Casimir bounds for Ni₈ as an 8-site fragment of the body-centred cubic lattice

All 8 sites are Ni²⁺ (s = 1). H = Σ J Sᵢ·Sⱼ over 11 bonds (model values, cm⁻¹):
J = 12 on 4–7, 7–8
J = 10 on 1–4, 2–4, 3–7, 5–8, 6–8
J = −4 on 1–3, 2–3, 3–5, 3–6
Bound E₀, the lowest of its 6561 energies, by splitting H into solvable pieces.

Bounds are rounded outwards (lower ones down, upper ones up). Gaps, the slack and its shares come from the printed numbers.

If H is a sum of pieces, E₀ is at least the sum of their lowest eigenvalues. S(A) sums the spins on the sites A, so S(A)² = Σ s(s+1) + 2Σ Sᵢ·Sⱼ. Two such spins of sizes a and b, coupled to c (written a ⊗ b → c), have S(A)·S(B) = [c(c+1) − a(a+1) − b(b+1)]/2. Images are under the 8 symmetries generated by (5 6), (1 2) and (1 5)(2 6)(4 8).

Minimizing each bond, E₀ ≥ −4×4×1×1 − 5×10×1×(1 + 1) − 2×12×1×(1 + 1) = −164. That would need S₄·S(1,2,7) = −3×2 = −6, below its minimum −4.

A star is a site with some of its neighbours. A linear program shares the couplings among stars:
  2 S₄·S(1,2,7) ≥ −2×1×(3 + 1) = −8; likewise S₈·S(5,6,7)
  10 S₇·S(3,4,8) ≥ −10×1×(3 + 1) = −40
  8 S₄·S(1,2) ≥ −8×1×(2 + 1) = −24; likewise S₈·S(5,6)
  −4 S₁·S₃ ≥ −4×1×1 = −4; likewise S₂·S₃, S₃·S₅ and S₃·S₆
Pairs in several pieces get their full J: 8 + 2 = 10 on 1–4; 10 + 2 = 12 on 4–7 (and pairs equivalent by symmetry). So E₀ ≥ −2×8 − 40 − 2×24 − 4×4 = −120. Bicliques such as S(3,4)·S(1,2,7) gain nothing.

S(A)², S(B)² and S(A)·S(B) commute, so mixed pieces are solvable too, bonded or not:
  −3.2 S(3,7)·S(1,2,5,6) + 3.8 S(3,7)² is least at 1 ⊗ 4 → 5: −3.2×4 + 3.8×2 = −5.2
  −0.8 S₃·S(1,2,4) + 0.2 S(1,2,4)² is least at 1 ⊗ 2 → 3: −0.8×2 + 0.2×6 = −0.4 [2 images]
  9.6 S₄·S(1,2,7) + 1.6 S(1,2,7)² is least at 1 ⊗ 3 → 2: 9.6×(−4) + 1.6×12 = −19.2 [2 images]
  2.4 S₇·S(3,4,8) + 0.4 S(3,4,8)² is least at 1 ⊗ 3 → 2: 2.4×(−4) + 0.4×12 = −4.8
  −3.6 S₁·S₂ ≥ −3.6×1×1 = −3.6; likewise S₅·S₆
  −0.8 S₄·S₈ ≥ −0.8×1×1 = −0.8
Pairs in several pieces get their full J: 3.2 + 0.4 − 3.6 = 0 on 1–2; −0.8 − 3.2 = −4 on 1–3; 9.6 + 0.4 = 10 on 1–4; 3.2 − 3.2 = 0 on 1–7; 0.8 − 0.8 = 0 on 3–4, 4–8; 7.6 + 2.4 = 10 on 3–7; 9.6 + 2.4 = 12 on 4–7 (and pairs equivalent by symmetry). Subtract the squares' s(s+1) terms, 19.6×2 = 39.2. So E₀ ≥ −5.2 − 2×0.4 − 2×19.2 − 4.8 − 2×3.6 − 0.8 − 39.2 = −96.4.

Any state's mean energy bounds E₀ from above. A collinear state with 4, 8 down frustrates 3–7 and gives −2×12 − 4×10 − 4×4 + 10 = −70. In a coupled state Sᵢ acts as gᵢS(A) (projection theorem), with g = 1 at first. Joining A to B adds the energy K times the product S(A)·S(B), where K = Σ J gᵢgⱼ over the bonds between them:
  Align S(1,2) to 2: g = 1/2.
  Align S(5,6,7) to 3: g = 1/3.
  S(5,6,7) with S₈, 3 ⊗ 1 → 2: product (6 − 12 − 2)/2 = −4, K = 2×10×(1/3) + 12×(1/3) = 32/3, energy −128/3; g scales by (12 − 4)/6 = 4/3 and −1/3.
  S(1,2) with S(5,6,7,8), 2 ⊗ 2 → 4: product (20 − 6 − 6)/2 = 4, K = 0, energy 0; g scales by 1/2 and 1/2.
  S(1,2,5,6,7,8) with S₄, 4 ⊗ 1 → 3: product (12 − 20 − 2)/2 = −5, K = 2×10×(1/4) + 12×(2/9) = 23/3, energy −115/3; g scales by (20 − 5)/12 = 5/4 and −1/4.
  S(1,2,4…8) with S₃, 3 ⊗ 1 → 4: product (20 − 12 − 2)/2 = 3, K = −2×4×(5/16) − 2×4×(5/18) + 10×(5/18) = −35/18, energy −35/6.
So E₀ ≤ −128/3 − 115/3 − 35/6 = −521/6, with S = 4.

method | certified E₀ | relative gap to −92.051
11 bonds | ≥ −164.000 | 78%
+ 42 stars | ≥ −120.000 | 30%
+ 8 bicliques | ≥ −120.000 | 30%
9 pieces as above | ≥ −96.400 | 4.7%
best mixed pieces found (0.1 s) | ≥ −96.364 | 4.7%
SDP, ⟨O†O⟩ ≥ 0 for O linear in the spins (10 moments, <0.1 s) | ≥ −141.855 | 54%
SDP, O quadratic (109 moments, 0.1 s) | ≥ −94.442 | 2.6%
collinear | ≤ −70.000 | 24%
coupled | ≤ −86.833 | 5.7%
diagonalization (blocks ≤ 280, <0.1 s) | −92.052 to −92.051 | 0

Uncertified ⟨Sᵢ·Sⱼ⟩, averaged over images, in the ground state (coupled state in brackets): 0.354 (0.885) on 1–3, −1.354 (−1.292) on 1–4, −1.121 (0.833) on 3–7, −0.876 (−1.222) on 4–7. The last split's slack, −92.051 + 96.4 = 4.349, divides among its pieces by how far their means in that state (from unrounded correlations) exceed their minima:
piece | mean | minimum | share with images
−3.2 S(3,7)·S(1,2,5,6) + 3.8 S(3,7)² | −3.66 | −5.2 | 35%
9.6 S₄·S(1,2,7) + 1.6 S(1,2,7)² | −18.70 | −19.2 | 23%
−0.8 S₃·S(1,2,4) + 0.2 S(1,2,4)² | −0.002 | −0.4 | 18%
2.4 S₇·S(3,4,8) + 0.4 S(3,4,8)² | −4.06 | −4.8 | 17%
−0.8 S₄·S₈ | −0.53 | −0.8 | 6%
−3.6 S₁·S₂ | −3.6 | −3.6 | 0%
Rounding makes the shares total 99%.

Diagonalization finds S = 3 for the ground state, not the coupled state's 4. It puts other total spins, led by 4, above −90.961, so at least 1.09 cm⁻¹ higher.